Closed-form bounds for a C₂₄H₁₈ hydrocarbon with four hexagons in the Hubbard model

The molecule is C₂₄H₁₈, with the SMILES C=Cc1ccccc1C=Cc1cccc2cc3ccccc3cc12. Its 24 carbons, numbered in that order, have one π orbital each, and the 27 bonds are 1–2–…–24, 3–8, 11–24, 15–24 and 17–22. The Hamiltonian is H = −t Σ hᵢⱼ + U Σ nᵢ↑nᵢ↓, where hᵢⱼ = Σσ (c†ᵢσ cⱼσ + h.c.) hops along a bond. Here t = 1 and U = 12, so energies are in units of t.

We bracket E₀, the lowest energy of this finite lattice model with 24 π electrons, from the bond graph and its spectrum. Working figures are rounded, while bounds come from interval arithmetic.

Bounds are rounded outwards (lower ones down, upper ones up), and working figures to the nearest. Gaps and percentages come from the printed bounds, and a percentage after “at least” is rounded down.

The graph is bipartite, with the 12 atoms 1, 3, 5, 7, 9, 11, 13, 15, 17, 19, 21 and 23 on one sublattice and 12 on the other, so by Lieb's theorem the ground state has spin 0. Its adjacency matrix A has no zero eigenvalues, and the eigenvalues are ±x, where y = x² solves y¹² − 27y¹¹ + 314y¹⁰ − … + 64 = 0. So x = 2.45152, 2.25644, 2.06035, 1.61361, 1.41421 (twice), 1.34029, 1.09560, 1, 0.76948, 0.59762 and 0.32210. Dropping the repulsion gives E₀ ≥ −2Σx ≥ −32.671.

At half filling the repulsion equals 6Σ(nᵢ − 1)². Give each atom all of its repulsion and half of each hop. Its d neighbours act as one orbital with hopping √d/2, so that star's lowest energy is 3 − √(9 + d). With one of degree 1, 16 of degree 2 and seven of degree 3, E₀ ≥ −0.1623 − 16×0.3167 − 7×0.4642 = −8.4789.

Langer and Mattis's bound splits H − 72 by spin, into two copies of Tσ + 3Σsᵢ(nᵢσ − ½), where Tσ is one spin's hopping and sᵢ = 2nᵢ,−σ − 1 = ±1 is conserved. With s the diagonal matrix of those signs, each is at least −½tr√(A² + 9 − 3(As + sA)). Changing sign on one sublattice reverses only the last term, so by concavity it can be dropped:
E₀ ≥ 72 − tr√(A² + 9) ≈ 72 − 2(3.8743 + 3.7539 + 3.6394 + 3.4064 + 2×3.3166 + 3.2858 + 3.1938 + 3.1623 + 3.0971 + 3.0589 + 3.0172) = −8.2446, and the certified bound is E₀ ≥ −8.245.

Counting closed walks avoids the eigenvalues. From tr A² = 54, Jensen's inequality gives E₀ ≥ 72 − 24√(9/4 + 9) ≥ −8.499. The graph has 27 bonds, 37 two-bond paths, 51 three-bond paths, seven three-armed stars and four 6-cycles, so tr A⁴ = 2×27 + 4×37 = 202 and tr A⁶ = 2×27 + 12×37 + 6×51 + 12×7 + 12×4 = 936. The Gauss rule with these moments of y = x² has nodes at the roots of 483y² − 2889y + 2435, 1.0151 and 4.9662, with weights 16.4991 and 7.5009. It can only overestimate √(y + 9), whose fourth derivative is negative, so E₀ ≥ −8.247, which recovers 99% of the 0.254 that Jensen lost.

For upper bounds, let the two spins fill the negative levels of −A with opposite staggered potentials ±Δ. At Δ = 5.8, with ω = √(x² + Δ²), each eigenvalue ±x contributes −x²/ω to the hopping energy and Δ/ω to the total staggered moment.

x | eigenvalues | ω | x²/ω | Δ/ω
2.45152 | 2 | 6.2968 | 0.9544 | 0.9211
2.25644 | 2 | 6.2235 | 0.8181 | 0.9320
2.06035 | 2 | 6.1551 | 0.6897 | 0.9423
1.61361 | 2 | 6.0203 | 0.4325 | 0.9634
1.41421 | 4 | 5.9699 | 0.3350 | 0.9715
1.34029 | 2 | 5.9528 | 0.3018 | 0.9743
1.09560 | 2 | 5.9026 | 0.2034 | 0.9826
1.00000 | 2 | 5.8856 | 0.1699 | 0.9855
0.76948 | 2 | 5.8508 | 0.1012 | 0.9913
0.59762 | 2 | 5.8307 | 0.0613 | 0.9947
0.32210 | 2 | 5.8089 | 0.0179 | 0.9985

The hopping energy is −8.8404, and the moment per atom is m = 0.96906. Each atom's double occupancy is (1 − mᵢ²)/4, and uneven moments only lower the total, so this spin-density wave's repulsion is at most 72(1 − m²) ≈ 4.3864, and E₀ ≤ −4.454. A self-consistent unrestricted determinant reaches −4.457, with |n↑ − n↓| = 0.99 (1), 0.97 (2, 4, 5, 6, 7, 9, 10, 12, 13, 14, 16, 18, 19, 20, 21, 23) and 0.96 (3, 8, 11, 15, 17, 22, 24) on the atoms in brackets.

A product of singlets puts the six-electron ground state on the hexagons {3, 4, 5, 6, 7, 8}, {11, 12, 13, 14, 15, 24} and {17, 18, 19, 20, 21, 22} (at most −1.3998 each) and the two-electron one on 1–2 and 9–10 (6 − √40 = −0.3246 each), and leaves one electron on each of atoms 16 and 23. The other seven bonds average to zero, so E₀ ≤ −4.848.

With the product of singlets, −8.245 ≤ E₀ ≤ −4.848, a gap of 70% of that state's binding energy from separate atoms. A matrix-product state of bond dimension 200 reaches −5.896, so at least 30% of that gap is on the upper side. Redoing the closed-form constructions at other U, with Δ retuned (to 0, the free determinant, for U ≤ 1), gives:

U | E₀ ≥ | ≤ spin-density wave | ≤ product of singlets | gap to the best of these
0.5 | −29.858 | −29.670 | −25.356 | 0.63%
1 | −27.396 | −26.670 | −22.926 | 2.7%
2 | −23.335 | −20.671 | −18.700 | 13%
4 | −17.632 | −12.429 | −12.662 | 39%
8 | −11.399 | −6.599 | −7.088 | 61%
16 | −6.404 | −3.355 | −3.673 | 74%